The bottom of a frustrated band on an infinite decorated chain of four sites per cell

The operator cᵢ† puts a particle on site i. H is the sum of h over all shifts of the site numbers by multiples of 4. Enclose the lowest one-particle energy E₀ for
  (a) h = (c₁†c₃ − c₁†c₅ − c₂†c₃ + c₂†c₄ + c₃†c₄ + 2c₄†c₅ − c₄†c₆ + 2c₄†c₈ + h.c.) + c₄†c₄
  (b) h = (−c₁†c₃ − c₁†c₅ − c₂†c₃ − c₂†c₄ − c₃†c₄ − c₄†c₅ − c₄†c₆ + 2c₄†c₈ + h.c.) + c₂†c₂ + c₄†c₄
  (c) h = (−2c₁†c₃ − 2c₁†c₅ − c₂†c₃ − c₂†c₄ − 2c₃†c₄ − 2c₄†c₅ + 2c₄†c₆ − 2c₄†c₈ + h.c.) − c₁†c₁ + c₂†c₂ + c₃†c₃ + c₄†c₄
  (d) h = (−c₁†c₃ − c₁†c₅ − c₂†c₃ − c₂†c₄ + c₃†c₄ + c₄†c₅ − c₄†c₆ − c₄†c₈ + h.c.) + c₁†c₁ + c₂†c₂ + 2c₃†c₃

Bounds are rounded outwards (lower ones down, upper ones up). Percentages come from the rounded numbers as printed.

(a) For amplitudes that gain a phase z = exp(ik) per cell, H becomes
  [−z − z⁻¹, 0, 1, 2z⁻¹]
  [0, 0, −1, 1 − z⁻¹]
  [1, −1, 0, 1]
  [2z, 1 − z, 1, 1 + 2z + 2z⁻¹]
Making every hopping negative can only lower E₀, as replacing ψ by |ψ| shows. The least ratio Hψ/ψ of any positive ψ is then a lower bound (Barta). With all hoppings negative and z = 1, (6, 4, 4, 9) goes to (−34, −22, −19, −51), so E₀ ≥ −17/3 ≥ −5.67.

With the true signs, and x = cos k in [−1, 1], the leading minors of H + 5 are
  −2x + 5 ≥ 3, least at x = 1
  −10x + 25 ≥ 15, least at x = 1
  −48x + 115 ≥ 67, least at x = 1
  −216x² + 288x + 507 ≥ 3, least at x = −1
The last is never negative and the others are positive, so by Sylvester's criterion E₀ ≥ −5. But det(H + 4.9) = −207.68x² + 272.698x + 460.4391 is −19.9389 at x = −1, so a level lies below −4.9.

Hence −5 ≤ E₀ ≤ −4.9, a gap of 1.9% of the upper bound's depth below the spectrum's mean (at 1/4). Numerically (uncertified) E₀ ≈ −4.9875, so the upper bound has 88% of the slack.

(b) Now H(z) is
  [−z − z⁻¹, 0, −1, −z⁻¹]
  [0, 1, −1, −1 − z⁻¹]
  [−1, −1, 0, −1]
  [−z, −1 − z, −1, 1 + 2z + 2z⁻¹]
With all hoppings negative and z = 1, (4, 3, 3, 7) goes to (−18, −14, −14, −34), so E₀ ≥ −34/7 ≥ −4.86.

With the true signs, the leading minors of H + 3.5 are
  −2x + 3.5 ≥ 1.5, least at x = 1
  −9x + 15.75 ≥ 6.75, least at x = 1
  −29.5x + 47.125 ≥ 17.625, least at x = 1
  −100x² + 42.25x + 150.0625 ≥ 7.8125, least at x = −1
So E₀ ≥ −3.5. But det(H + 3.4) = −94.08x² + 37.088x + 130.6416 is −0.5264 at x = −1, so a level lies below −3.4.

Hence −3.5 ≤ E₀ ≤ −3.4, a gap of 2.6% of the upper bound's depth below the spectrum's mean (at 1/2). Numerically E₀ ≈ −3.4068, so the lower bound has 93% of the slack.

(c) Now H(z) is
  [−1 − 2z − 2z⁻¹, 0, −2, −2z⁻¹]
  [0, 1, −1, −1 + 2z⁻¹]
  [−2, −1, 1, −2]
  [−2z, −1 + 2z, −2, 1 − 2z − 2z⁻¹]
With all hoppings negative and z = 1, (8, 3, 4, 7) goes to (−62, −22, −29, −54), so E₀ ≥ −31/4 = −7.75.

With the true signs, the leading minors of H + 7.2 are
  −4x + 6.2 ≥ 2.2, least at x = 1
  −32.8x + 50.84 ≥ 18.04, least at x = 1
  −264.96x + 377.888 ≥ 112.928, least at x = 1
  896.64x² − 3275.264x + 2387.3616 ≥ 8.7376, least at x = 1
So E₀ ≥ −7.2. But det(H + 7.1) = 872.16x² − 3139.808x + 2238.4101 is −29.2379 at x = 1, so a level lies below −7.1.

Hence −7.2 ≤ E₀ ≤ −7.1, a gap of 1.3% of the upper bound's depth below the spectrum's mean (at 1/2). Numerically E₀ ≈ −7.1777, so the upper bound has 78% of the slack.

(d) Now H(z) is
  [1 − z − z⁻¹, 0, −1, z⁻¹]
  [0, 1, −1, −1 − z⁻¹]
  [−1, −1, 2, 1]
  [z, −1 − z, 1, −z − z⁻¹]
With all hoppings negative and z = 1, (4, 4, 3, 8) goes to (−15, −15, −10, −31), so E₀ ≥ −31/8 ≥ −3.88.

With the true signs, the leading minors of H + 3.5 are
  −2x + 4.5 ≥ 2.5, least at x = 1
  −9x + 20.25 ≥ 11.25, least at x = 1
  −47.5x + 102.375 ≥ 54.875, least at x = 1
  113x² − 389.5x + 277.8125 ≥ 1.3125, least at x = 1
So E₀ ≥ −3.5. But det(H + 3.4) = 108.64x² − 363.376x + 248.6896 is −6.0464 at x = 1, so a level lies below −3.4.

Hence −3.5 ≤ E₀ ≤ −3.4, a gap of 2.3% of the upper bound's depth below the spectrum's mean (at 1). Numerically E₀ ≈ −3.4833, so the upper bound has 83% of the slack.